One electron on the bare nuclei of C₅H₈O (SMILES O=CC1CCC1)

The 14 nuclei of C₅H₈O are fixed by this idealized Z-matrix, in bohr and degrees:
O1
C2 O1 2.35
C3 C2 2.9 O1 126
C4 C3 2.95 C2 118 O1 −165
C5 C4 2.9 C3 88 C2 145
C6 C5 2.9 C4 87 C3 −25
H7 C2 2.1 O1 119 C3 180
H8 C3 2.1 C2 110 O1 65
H9 C4 2.05 C3 116 C2 −100
H10 C4 2.05 C3 114 C2 30
H11 C5 2.05 C4 116 C3 −140
H12 C5 2.05 C4 114 C3 90
H13 C6 2.05 C3 114 C2 −30
H14 C6 2.05 C3 116 C2 100
One nonrelativistic electron in ℝ³ has H = −½Δ − Σ Zᵢ/rᵢ in atomic units. We enclose the deepest levels of this ion, C₅H₈O⁴⁵⁺.

Bounds are rounded outwards (lower ones down, upper ones up). Percentages come from the printed numbers.

Near a nucleus Z, the other 13 attract by Φ + U₁ + U₂ + …, where the multipole Uₗ has the angular mean square (Mₗrˡ)²/(2l+1), so M₁ is the field. Its 1s level should be near e = −Z²/2 − Φ. Distances are shown rounded, but all sums use them unrounded.
O1: Φ = 6/2.35 + 6/4.68 + 6/7.22 + 6/8.45 + 6/6.19 + 1/3.84 + 1/5.42 + 1/8.47 + 1/7.54 + 1/9.90 + 1/9.56 + 1/6.27 + 1/6.83 ≈ 7.552, so e ≈ −39.552. The fields, 1.1 from C2, 0.27 from C3, 0.16 from C6, 0.12 from C4 and 9 more, combine to M₁ = 1.79; M₂ = 0.544 and M₃ = 0.203.
C2: Φ = 8/2.35 + 6/2.9 + 6/5.01 + 6/6.70 + 6/5.02 + 1/2.1 + 1/4.12 + 1/6.22 + 1/5.31 + 1/8.16 + 1/7.91 + 1/5.32 + 1/6.23 ≈ 10.426, so e ≈ −28.426. The fields, 1.4 from O1, 0.71 from C3, 0.24 from C4, 0.24 from C6 and 9 more, combine to M₁ = 1.01; M₂ = 0.708 and M₃ = 0.337.
C3: Φ = 8/4.68 + 6/2.9 + 6/2.95 + 6/4.06 + 6/2.93 + 1/4.24 + 1/2.1 + 1/4.27 + 1/4.22 + 1/5.84 + 1/5.04 + 1/4.21 + 1/4.25 ≈ 11.359, so e ≈ −29.359. The fields, 0.71 from C2, 0.70 from C6, 0.69 from C4, 0.36 from O1 and 9 more, combine to M₁ = 0.851; M₂ = 0.359 and M₃ = 0.218.
C4: Φ = 8/7.22 + 6/5.01 + 6/2.95 + 6/2.9 + 6/3.99 + 1/5.25 + 1/4.21 + 2×1/2.05 + 1/4.22 + 1/4.18 + 1/4.96 + 1/5.77 ≈ 10.166, so e ≈ −28.166. The fields, 0.71 from C5, 0.69 from C3, 0.38 from C6, 0.24 from C2 and 9 more, combine to M₁ = 1.45; M₂ = 0.236 and M₃ = 0.201.
C5: Φ = 8/8.45 + 6/6.70 + 6/4.06 + 2×6/2.9 + 1/7.55 + 1/4.96 + 1/4.16 + 2×1/4.17 + 2×1/2.05 + 1/4.15 ≈ 9.728, so e ≈ −27.728. The fields, 0.71 from C4, 0.71 from C6, 0.36 from C3, 0.24 from H11 and 9 more, combine to M₁ = 1.53; M₂ = 0.266 and M₃ = 0.201.
C6: Φ = 8/6.19 + 6/5.02 + 6/2.93 + 6/3.99 + 6/2.9 + 1/6.44 + 2×1/4.17 + 1/5.77 + 1/4.97 + 1/4.18 + 2×1/2.05 ≈ 10.330, so e ≈ −28.330. The fields, 0.71 from C5, 0.70 from C3, 0.38 from C4, 0.24 from C2 and 9 more, combine to M₁ = 1.41; M₂ = 0.233 and M₃ = 0.201.

Cutting space into disjoint balls and their exterior, with Neumann conditions, lowers every level. For a nucleus alone in a ball of radius d, the slopes of hydrogen's regular s and p solutions at Zd give floors, in units of Z²: O (d = 1.1) has its first two levels above −0.501×64 and −0.151×64; C (d = 0.9) has its first two levels above −0.504×36 and −0.183×36; H (d = 0.6) has no level under −2.557. In C3's ball the others attract by at most Σ Z/(distance − 0.9) ≈ 8/3.78 + 6/2 + 6/2.05 + 6/3.16 + 6/2.03 + 1/3.34 + 1/1.2 + 1/3.37 + 1/3.32 + 1/4.94 + 1/4.14 + 1/3.31 + 1/3.35, which rounds up to 15.7. The exterior's potential is harmonic, so it is lowest on some ball's surface. For each ball, here are that attraction, the floors under its first two levels, and the floor under the potential on its surface.
ball | others | first | second | surface
O1 | 11.0 | −43.1 | −20.7 | −18.3
C2 | 14.8 | −33.0 | −21.4 | −21.5
C3 | 15.7 | −33.9 | −22.3 | −22.4
C4 | 14.0 | −32.2 | −20.6 | −20.7
C5 | 13.4 | −31.6 | −20.0 | −20.1
C6 | 14.2 | −32.4 | −20.8 | −20.9
H8 (the worst H) | 13.6 | −16.2 | – | −15.3
So at most 6 levels lie under ρ = −22.4, set by C3's surface, and the ground energy is at least −43.1, against −1058 for the united atom.

With that count, Temple's lower bound lies about σ²/(−22.4 − e) under the energy of a trial function with variance σ². A plain 1s has σ² ≈ M₁²/Z² + 9M₂²/2Z⁴ + 45M₃²/Z⁶. The factor 1 + Σ Uₗ(1/(lZ²) + r/((l+1)Z)), over l ≤ L, cancels those multipoles and gains about 9M₁²/4Z⁴ + 15M₂²/2Z⁶ + 525M₃²/8Z⁸.
O1: σ² ≈ 1.79²/64 + 0.544²/910 + 0.203²/5825 ≈ 0.050, and with every remainder bounded it is at most 0.051, costing 0.051/17.2 = 0.0030. Polarizing gains 0.0018 + 8.5×10⁻⁶ + 1.6×10⁻⁷, and leaves σ² ≤ 0.00048, 3.6×10⁻⁵, 2.6×10⁻⁵ for L = 1, 2, 3.
C2: σ² ≈ 1.01²/36 + 0.708²/288 + 0.337²/1037 ≈ 0.030, and with every remainder bounded it is at most 0.031, costing 0.031/6.03 = 0.0051. Polarizing gains 0.0018 + 8.1×10⁻⁵ + 4.4×10⁻⁶, and leaves σ² ≤ 0.0020, 0.00021, 5.6×10⁻⁵ for L = 1, 2, 3.
C3: σ² ≈ 0.851²/36 + 0.359²/288 + 0.218²/1037 ≈ 0.021, and with every remainder bounded it is at most 0.021, costing 0.021/6.96 = 0.0030. Polarizing gains 0.0013 + 2.1×10⁻⁵ + 1.9×10⁻⁶, and leaves σ² ≤ 0.00053, 7.5×10⁻⁵, 1.9×10⁻⁵ for L = 1, 2, 3.
C4: σ² ≈ 1.45²/36 + 0.236²/288 + 0.201²/1037 ≈ 0.059, and with every remainder bounded it is at most 0.060, costing 0.060/5.77 = 0.010. Polarizing gains 0.0037 + 9.0×10⁻⁶ + 1.6×10⁻⁶, and leaves σ² ≤ 0.00053, 0.00017, 0.00013 for L = 1, 2, 3.
C5: σ² ≈ 1.53²/36 + 0.266²/288 + 0.201²/1037 ≈ 0.065, and with every remainder bounded it is at most 0.066, costing 0.066/5.33 = 0.012. Polarizing gains 0.0041 + 1.1×10⁻⁵ + 1.6×10⁻⁶, and leaves σ² ≤ 0.00067, 0.00020, 0.00015 for L = 1, 2, 3.
C6: σ² ≈ 1.41²/36 + 0.233²/288 + 0.201²/1037 ≈ 0.055, and with every remainder bounded it is at most 0.057, costing 0.057/5.93 = 0.0096. Polarizing gains 0.0035 + 8.7×10⁻⁶ + 1.6×10⁻⁶, and leaves σ² ≤ 0.00050, 0.00016, 0.00012 for L = 1, 2, 3.

Lehmann's method treats the 6 functions together: if (H−λ)(H−ρ) is negative on the span of m of them, m levels lie between λ and ρ. Terms between sites are bounded by Cauchy–Schwarz. This and Ritz's upper bounds take 0.9 s of interval arithmetic. The table has each level's enclosure without polarization, its widths before rounding as L grows, and the best enclosure.
level | near | L=0 | widths at L=1, 2, 3 | best | width/Φ
1 | O1 | [−39.5553, −39.5522] | 3×10⁻⁵, 2×10⁻⁶, 1×10⁻⁶ | [−39.554045, −39.554042] | 4×10⁻⁵%
2 | C3 | [−29.3622, −29.3591] | 8×10⁻⁵, 1×10⁻⁵, 3×10⁻⁶ | [−29.360409, −29.360406] | 3×10⁻⁵%
3 | C2 | [−28.4315, −28.4263] | 0.0003, 3×10⁻⁵, 9×10⁻⁶ | [−28.428252, −28.428242] | 0.0001%
4 | C6 | [−28.3394, −28.3299] | 8×10⁻⁵, 3×10⁻⁵, 2×10⁻⁵ | [−28.33342, −28.33339] | 0.0003%
5 | C4 | [−28.176, −28.165] | 9×10⁻⁵, 3×10⁻⁵, 2×10⁻⁵ | [−28.16925, −28.16922] | 0.0003%
6 | C5 | [−27.741, −27.728] | 0.0001, 3×10⁻⁵, 3×10⁻⁵ | [−27.73229, −27.73226] | 0.0003%

The C levels spread over at least 1.62, from C3 up to C5. To more digits C5's e is in [−27.7281867, −27.7281866], so level 6 lies between 0.00407 and 0.00411 below it. The balls' −43.1 was 9.0% too low.